The third electron miniband of a GaAs/AlGaAs superlattice with four layers in 18.5 nm

At zero in-plane momentum, an electron's envelope u(z) has H = −(d/dz) p (d/dz) + V, with p = (38.1/m) meV nm² for a relative mass m. These model layers repeat without end:

layer | material | d (nm) | V (meV) | m
1 | Al0.2Ga0.8As | 3.5 | 165 | 0.084
2 | GaAs | 6 | 0 | 0.067
3 | Al0.3Ga0.7As | 3 | 250 | 0.092
4 | GaAs | 6 | 0 | 0.067

Enclose miniband 3 for all Bloch vectors, in meV.

All bounds are rounded outwards (lower ones down, upper ones up). Widths, gaps and percentages come from the printed bounds.

A free (Neumann) cut lets u jump, so it can only lower the levels. A hard (Dirichlet) one forces u = 0, and can only raise them. Neither leaves any dependence on the Bloch vector. Cutting all four interfaces leaves boxes with levels V + p(jπ/d)², from j = 0 if free and j = 1 if hard. Here p ≈ 453.57, 568.7, 414.1, 568.7 and pπ²/d² ≈ 365.4, 155.9, 454.1, 155.9. Rounded outwards, the free levels start 0, 0, 155, 155 and the hard ones 156, 156, 531, 624.

Cutting through the middles of layers 1 and 3 leaves two wells.

between layers | lowest free levels ≥ | lowest hard levels ≤
1 and 3 | 47.3, 178.1, 367.3 | 68.4, 275.8, 617.4
3 and 1 | 47.3, 178.1, 367.3 | 68.4, 275.8, 617.4

Sorted, these put miniband 3 in [178.1, 275.8] and miniband 4 above 178.1, which doesn't separate them.

Each level is certified by a count. A layer's solution with end values u and w gives ⟨H − E⟩ = a(u² + w²) − 2buw, where q = √(|E − V|/p), a = pq cot qd and b = pq/sin qd (hyperbolic if E < V). Adding these forms gives an exact Schur complement, a cyclic matrix in which neighbouring interfaces couple by −b (the last by +b if u is antiperiodic). So the levels below E number Σ ⌊qd/π⌋, over layers with E > V, plus that matrix's negative pivots (Wittrick–Williams).

By Floquet theory the bottom of miniband 3 is the third periodic level. At E = 178.1, with p and q unrounded in the later columns:

layer | E − V | q | qd | a | b
1 | 13.1 | 0.1699 | 0.595 | 113.94 | 137.56
2 | 178.1 | 0.5596 | 3.358 | 1448.74 | −1483.29
3 | −71.9 | 0.4167 | 1.250 | 203.42 | 107.72
4 | 178.1 | 0.5596 | 3.358 | 1448.74 | −1483.29

From the interface before layer 1, the diagonal is 1562.68, 1562.68, 1652.16, 1652.16 and the corner entry 1483.29. These rounded entries have pivots 1563, 1551, 233, 1.2, of the same signs as the exact ones, so the count is 2 + 0 = 2 and the bottom is above 178.1.

The top of miniband 3 is the third antiperiodic level. At E = 207.2:

layer | E − V | q | qd | a | b
1 | 42.2 | 0.3050 | 1.068 | 76.16 | 157.93
2 | 207.2 | 0.6036 | 3.622 | 659.05 | −743.08
3 | −42.8 | 0.3215 | 0.964 | 178.40 | 118.76
4 | 207.2 | 0.6036 | 3.622 | 659.05 | −743.08

From the interface before layer 1, the diagonal is 735.21, 735.21, 837.45, 837.45 and the corner entry −743.08. These rounded entries have pivots 735, 701, 50.1, −0.58, of the same signs as the exact ones, so the count is 2 + 1 = 3 and the top is below 207.2.

Bisecting on the same count gives the levels for each choice of cut:

cut at | bottom ≥ | top ≤ | excess over the last row's width | time
every interface | 155 | 531 | 1197% | –
every barrier | 178.1 | 275.8 | 237% | 0.2 s
middle of layer 1 only | 178.1 | 226.8 | 68% | 45 ms on average
middle of layer 2 only | 68 | 223 | 435% | –
middle of layer 3 only | 178.19 | 207.17 | none to these digits | –
middle of layer 4 only | 68 | 223 | 435% | –
no cut | 178.19 | 207.17 | – | 34 ms

With no cut, the bottom is also at most 178.20 and the top at least 207.16, so the width lies in [28.96, 28.98]. Miniband 2 ends in [68.36, 68.37], so the gap below lies in [109.82, 109.84]. Miniband 4 starts in [226.73, 226.74], so the gap above lies in [19.56, 19.58].